Temple's inequality by Wick ordering in two dimensions

(a) A particle in two dimensions has H = −∇² + V with V = x²y²/2 + y⁴ − xy²/5 + x² + y² (ħ²/2m = 1). E₀ is its lowest energy. Enclose E₀ from the mean and variance of H in a Gaussian.
(b) As in (a), with V = x²y²/2 + y⁴ − xy²/5 + 4x² + y².

Bounds are rounded outwards (lower ones down, upper ones up), and energy variances are rounded up. Gaps and percentages come from the rounded numbers as printed.

(a) The ground state is unchanged by every reversal of coordinates that keeps V; let E₁ be the next such level. With V₀ = x² + y²,
  V − V₀ = (y² − 1/4)² + (1/2)(xy − y/5)² + 12y²/25 − 1/16
V₀'s first such excited state is the one that grows as x times its Gaussian, at 1 + 1 + 2 = 4, so E₁ ≥ 4 − 1/16 > 39/10 = ρ. If E₁ ≥ ρ, then (H − E₀)(H − ρ) ≥ 0, so a state of mean energy η < ρ and variance σ² gives Temple's bounds η − σ²/(ρ − η) ≤ E₀ ≤ η.

If a Gaussian φ² gives x the variance α, the Wick powers :x²: = x² − α, :x³: = x³ − 3αx and :x⁴: = x⁴ − 6αx² + 3α² are orthogonal, with ⟨(:xⁿ:)²⟩ = n!αⁿ. Mixed powers are their products. In them, the constant term of Hφ/φ is η and the rest gives σ².

Take φ = e^(−x²/2 − y²), with variances (1/2, 1/4). Then
  Hφ/φ = x²y²/2 + y⁴ − xy²/5 − 3y² + 3
    = (1/2):x²y²: + :y⁴: − (1/5):xy²: + (1/8):x²: − (5/4):y²: − (1/20):x: + 5/2
  σ² = (1/2)²(1/16) + (3/32) + (1/5)²(1/16) + (1/8)²(1/2) + (5/4)²(1/8) + (1/20)²(1/2) ≤ 0.317
with 62% of that from :y²:. So η = 5/2 and E₀ ≥ 5/2 − 0.317/(39/10 − 5/2) = 3183/1400 > 2.273.

Take φ = e^(−x²/2 − 7y²/8), with variances (1/2, 2/7). Then
  Hφ/φ = x²y²/2 + y⁴ − xy²/5 − 33y²/16 + 11/4
    = (1/2):x²y²: + :y⁴: − (1/5):xy²: + (1/7):x²: − (11/112):y²: − (2/35):x: + 971/392
  σ² = (1/2)²(4/49) + (384/2401) + (1/5)²(4/49) + (1/7)²(1/2) + (11/112)²(8/49) + (2/35)²(1/2) ≤ 0.198
with 81% of that from :y⁴:. So η = 971/392 and E₀ ≥ 971/392 − 0.198/(39/10 − 971/392) > 2.337.

So 2.337 ≤ E₀ ≤ 2.478, a gap of 5.7% of the zero-point energy. Numerically (uncertified) E₀ ≈ 2.4625. On the same scale the lower bounds 2.273 and 2.337 miss it by 7.7% and 5.1%, and the upper bounds 2.500 and 2.478 by 1.5% and 0.63%.

(b) With V₀ = 4x² + y²,
  V − V₀ = (y² − 1/2)² + (1/2)(xy − y/5)² + 49y²/50 − 1/4
V₀'s first such excited state is the one that grows as x times its Gaussian, at 2 + 1 + 4 = 7, so E₁ ≥ 7 − 1/4 = 27/4 = ρ.

Take φ = e^(−x² − y²), with variances (1/4, 1/4). Then
  Hφ/φ = x²y²/2 + y⁴ − xy²/5 − 3y² + 4
    = (1/2):x²y²: + :y⁴: − (1/5):xy²: + (1/8):x²: − (11/8):y²: − (1/20):x: + 111/32
  σ² = (1/2)²(1/64) + (3/32) + (1/5)²(1/32) + (1/8)²(1/8) + (11/8)²(1/8) + (1/20)²(1/4) ≤ 0.338
with 70% of that from :y²:. So η = 111/32 and E₀ ≥ 111/32 − 0.338/(27/4 − 111/32) > 3.365.

Take φ = e^(−x² − 7y²/8), with variances (1/4, 2/7). Then
  Hφ/φ = x²y²/2 + y⁴ − xy²/5 − 33y²/16 + 15/4
    = (1/2):x²y²: + :y⁴: − (1/5):xy²: + (1/7):x²: − (25/112):y²: − (2/35):x: + 1349/392
  σ² = (1/2)²(1/49) + (384/2401) + (1/5)²(2/49) + (1/7)²(1/8) + (25/112)²(8/49) + (2/35)²(1/4) ≤ 0.179
with 89% of that from :y⁴:. So η = 1349/392 and E₀ ≥ 1349/392 − 0.179/(27/4 − 1349/392) > 3.387.

So 3.387 ≤ E₀ ≤ 3.442, a gap of 1.6% of the zero-point energy. Numerically (uncertified) E₀ ≈ 3.4292. On the same scale the lower bounds 3.365 and 3.387 miss it by 1.9% and 1.2%, and the upper bounds 3.469 and 3.442 by 1.2% and 0.37%.